Barta and Temple with polynomials for a Coulomb-plus-linear potential in a ball

(a) A particle in the unit ball, with ψ = 0 on the boundary, has H = −∇² + V with V = 20r − 4/r (ħ²/2m = 1). E₀ is its lowest energy with angular momentum ℓ = 1. Enclose E₀.
(b) As in (a), with V = 20r − 6/r.

Bounds are rounded outwards (lower ones down, upper ones up), the second level without V is rounded down, and energy variances are rounded up. Gaps and percentages come from the rounded numbers as printed.

(a) Writing ψ = rYf(r), with Y a spherical harmonic, makes f a radial function in 5 dimensions, with ∇²f = f″ + 4f′/r and weight r⁴.

If f > 0 inside, Barta's inequality gives E₀ ≥ inf U, where U = Hf/f.

For f = (1 − r)(1 − 2r/3) = 1 − 5r/3 + 2r²/3, Hf = 8/(3r) + 52r/3 − 100r²/3 + 40r³/3, and
  r(3 − 2r)(U − 61/3) = 8 − 53r + 302r²/3 − 40r³ = (r − 1/3)²(839/12 − 40r) + (49/12)(r − 5/21)² ≥ 0
so E₀ ≥ 61/3 > 20.33.

For f = (1 − r)(1 − 6r/5 + 2r²/5) = 1 − 11r/5 + 8r²/5 − 2r³/5, Hf = 24/(5r) − 36/5 + 104r/5 − 212r²/5 + 32r³ − 8r⁴, and
  r(5 − 6r + 2r²)(U − 68/3) = 24 − 376r/3 + 228r² − 496r³/3 + 40r⁴ = (r − 1/2)²[(1 − r)(256/3 − 40r) + 14/3] + (8/3)(r − 3/4)² ≥ 0
so E₀ ≥ 68/3 > 22.66.

Without V the second level of this sector is j² > 59, with j the second zero of the Bessel function of order 3/2. As for hydrogen, −(1/6)∇² − 4/r ≥ −1²/(1/6) = −6, which leaves 5/6 of the kinetic energy. As
  V + 4/r = 20r ≥ 0
H's second level is E₁ ≥ 295/6 − 6 > 43 = ρ. If E₁ ≥ ρ, then (H − E₀)(H − ρ) ≥ 0, so a state of mean energy η < ρ and variance σ² gives Temple's bounds η − σ²/(ρ − η) ≤ E₀ ≤ η.

For f = 1 − 7r/4 + 3r²/4, (H − 24)f = 3/r − 49/2 + 59r − 53r² + 15r³. Averaging over the normalized measure, ⟨rⁿ⟩ = 5/(n + 5). Then
  ‖f‖² = ⟨1 − 7r/2 + 73r²/16 − 21r³/8 + 9r⁴/16⟩ = 1 − 35/12 + 365/112 − 105/64 + 5/16 = 19/1344
  (f, (H − 24)f) = ⟨3/r − 119/4 + 833r/8 − 1397r²/8 + 152r³ − 66r⁴ + 45r⁵/4⟩ = 15/4 − 119/4 + 4165/48 − 6985/56 + 95 − 110/3 + 45/8 = −1/336
  ‖(H − 24)f‖² = ⟨9/r² − 147/r + 3817/4 − 3209r + 6168r² − 6989r³ + 4579r⁴ − 1590r⁵ + 225r⁶⟩ = 15 − 735/4 + 3817/4 − 16045/6 + 30840/7 − 34945/8 + 22895/9 − 795 + 1125/11 = 467/5544
so η = 24 + (−1/336)/(19/1344) = 452/19 and σ² = (467/5544)/(19/1344) − (4/19)² < 5.92. Thus E₀ ≥ 452/19 − 5.92/(43 − 452/19) > 23.48.

So 23.48 ≤ E₀ ≤ 23.79, a gap of 1.5% of the kinetic energy (21.2). Numerically (uncertified) E₀ ≈ 23.741. On the same scale the lower bounds 20.33, 22.66 and 23.48 miss it by 16%, 5.1% and 1.2%, and the upper by 0.23%.

(b) For f = (1 − r)(1 − 2r/3) = 1 − 5r/3 + 2r²/3, Hf = 2/(3r) + 10/3 + 16r − 100r²/3 + 40r³/3, and
  r(3 − 2r)(U − 86/7) = 2 − 174r/7 + 592r²/7 − 40r³ = (r − 1/6)²(1496/21 − 40r) + 4/189 ≥ 0
so E₀ ≥ 86/7 > 12.28.

For f = (1 − r)(1 − 27r/20 + 21r²/40) = 1 − 47r/20 + 15r²/8 − 21r³/40, Hf = 17/(5r) − 93/20 + 91r/5 − 877r²/20 + 75r³/2 − 21r⁴/2, and
  r(1 − r)(40 − 54r + 21r²)(U − 189/10) = 136 − 942r + 12523r²/5 − 6343r³/2 + 18969r⁴/10 − 420r⁵ = (r − 1/2)²[(r − 5/6)²(7769/10 − 420r) + (31961/8280 − 31r/10)] + (2209/920)(r − 12/47)² ≥ 0
so E₀ ≥ 189/10 = 18.9.

As for hydrogen, −(1/4)∇² − 6/r ≥ −(3/2)²/(1/4) = −9, which leaves 3/4 of the kinetic energy. As
  V + 6/r = 20r ≥ 0
H's second level is E₁ ≥ 177/4 − 9 > 35 = ρ.

For f = 1 − 7r/4 + 3r²/4, (H − 20)f = 1/r − 17 + 101r/2 − 50r² + 15r³. Averaging over the normalized measure, ⟨rⁿ⟩ = 5/(n + 5). Then
  ‖f‖² = ⟨1 − 7r/2 + 73r²/16 − 21r³/8 + 9r⁴/16⟩ = 1 − 35/12 + 365/112 − 105/64 + 5/16 = 19/1344
  (f, (H − 20)f) = ⟨1/r − 75/4 + 81r − 1209r²/8 + 1123r³/8 − 255r⁴/4 + 45r⁵/4⟩ = 5/4 − 75/4 + 135/2 − 6045/56 + 5615/64 − 425/12 + 45/8 = −5/1344
  ‖(H − 20)f‖² = ⟨1/r² − 34/r + 390 − 1817r + 17121r²/4 − 5560r³ + 4015r⁴ − 1500r⁵ + 225r⁶⟩ = 5/3 − 85/2 + 390 − 9085/6 + 85605/28 − 3475 + 20075/9 − 750 + 1125/11 = 415/2772
so η = 20 + (−5/1344)/(19/1344) = 375/19 and σ² = (415/2772)/(19/1344) − (5/19)² < 10.6. Thus E₀ ≥ 375/19 − 10.6/(35 − 375/19) > 19.04.

So 19.04 ≤ E₀ ≤ 19.74, a gap of 3.2% of the kinetic energy (21.8). Numerically (uncertified) E₀ ≈ 19.540. On the same scale the lower bounds 12.28, 18.90 and 19.04 miss it by 33%, 2.9% and 2.3%, and the upper by 0.92%.